Hydrogen in a lens-shaped cavity and an electric field

Hard paraboloids keep an electron to r + z < 4 and r − z < 6, with H = −½∇² − 1/r − 0.05z, in atomic units. Enclose E, the lowest level with L_z = 0, in the 3D continuum.

Bounds are rounded outwards (lower ones down, upper ones up), as are the least and greatest ratios before they are added. Gaps come from the printed numbers.

The cavity runs from z = −3 to 2, so the free atom gives E ≥ −0.5 − 0.1.

With ξ = r + z, η = r − z and ψ = f(ξ)g(η), r(H − ε)ψ/ψ = α(ξ) + β(η) − 1, where
  αf = −ξf″ − f′ + (−0.0125ξ² − ½εξ)f,
  βg = −ηg″ − g′ + (0.0125η² − ½εη)g.
For positive f and g that vanish at the wall, min α + min β ≥ 1 proves E ≥ ε, and max α + max β ≤ 1 proves E ≤ ε, since (H − ε)ψ/ψ then has one sign (Barta). Put ξ = 4t in f and η = 6t in g, with derivatives in t from now on. When a quotient's numerator and denominator are expanded in t^j(1 − t)^(n − j), it is a weighted mean of the ratios of their coefficients.

At ε = −0.6:
  αf = −0.25t f″ − 0.25f′ + (1.2t − 0.2t²)f, and a finite α needs f″(1) = −f′(1),
  f = (1 − t)(5 − 6t + 4t² − t³) = 5 − 11t + 10t² − 5t³ + t⁴,
  α = (2.75 − 1.25t − 4.2t² + 6t³ − 2t⁴ + 0.2t⁵)/(5 − 6t + 4t² − t³),
  with ratios 2.75/5 ≈ 0.550, 12.5/19 ≈ 0.658, 18.3/30 ≈ 0.610, 13.4/25 ≈ 0.536, 6.15/11 ≈ 0.559, 1.5/2 ≈ 0.750.
  6βg = −t g″ − g′ + (10.8t + 2.7t²)g, and a finite β needs g″(1) = −g′(1),
  g = (1 − t)(9 − 17t + 16t² − 8t³ + 2t⁴) = 9 − 26t + 33t² − 24t³ + 10t⁴ − 2t⁵,
  β = (26 − 8.8t − 49.3t² + 76.9t³ − 43.2t⁴ + 5.4t⁶)/[6(9 − 17t + 16t² − 8t³ + 2t⁴)],
  with ratios 26/54 ≈ 0.481, 147.2/222 ≈ 0.663, 296.7/396 ≈ 0.749, 311.7/396 ≈ 0.787, 193.7/234 ≈ 0.828, 59.1/78 ≈ 0.758, 7/12 ≈ 0.583.
Since 0.53 + 0.48 > 1, E ≥ −0.6.

At ε = −0.2:
  αf = −0.25t f″ − 0.25f′ + (0.4t − 0.2t²)f,
  f = (1 − t)(4 − 3t + t²) = 4 − 7t + 4t² − t³,
  α = (1.75 − 0.65t − 2t² + t³ − 0.2t⁴)/(4 − 3t + t²),
  with ratios 1.75/4 ≈ 0.438, 6.35/13 ≈ 0.488, 6.55/16 ≈ 0.409, 2.05/9 ≈ 0.228, −0.1/2 ≈ −0.050.
  6βg = −t g″ − g′ + (3.6t + 2.7t²)g,
  g = (1 − t)(6 − 7t + 3t²) = 6 − 13t + 10t² − 3t³,
  β = (13 − 5.4t − 9t² − 8.1t³ + 8.1t⁴)/[6(6 − 7t + 3t²)],
  with ratios 13/36 ≈ 0.361, 46.6/102 ≈ 0.457, 52.8/108 ≈ 0.489, 9.7/54 ≈ 0.180, −1.4/12 ≈ −0.117.
Since 0.49 + 0.49 < 1, E ≤ −0.2.

Polynomials fitted to flatten α and β do better, and are checked exactly. Numerical solutions guide the fits and each ε. The ranges are taken at ε ≈ E, and gaps are relative to the free level's binding 1/2. Degrees 2 and 3 gave no enclosure.
degree | range of α | range of β | lower | upper | relative gap | seconds
4 | 0.037 | 0.12 | −0.65 | −0.31 | 0.68 | 0.2
6 | 5.8e-4 | 0.0021 | −0.4052 | −0.4019 | 0.0066 | 0.1
8 | 4.6e-6 | 5.6e-6 | −0.403402 | −0.403389 | 2.6e-5 | 0.2
11 | 1.5e-9 | 9.9e-9 | −0.403395556 | −0.403395541 | 3.0e-8 | 0.2
α and β approach the separation constants 0.5125 and 0.4875 (uncertified).

Varying the limit on r + z:
limit on r + z | lower | upper
2.8 | −0.25335 | −0.25334
3.6 | −0.36952 | −0.36951
4 | −0.40340 | −0.40339
5.6 | −0.46799 | −0.46798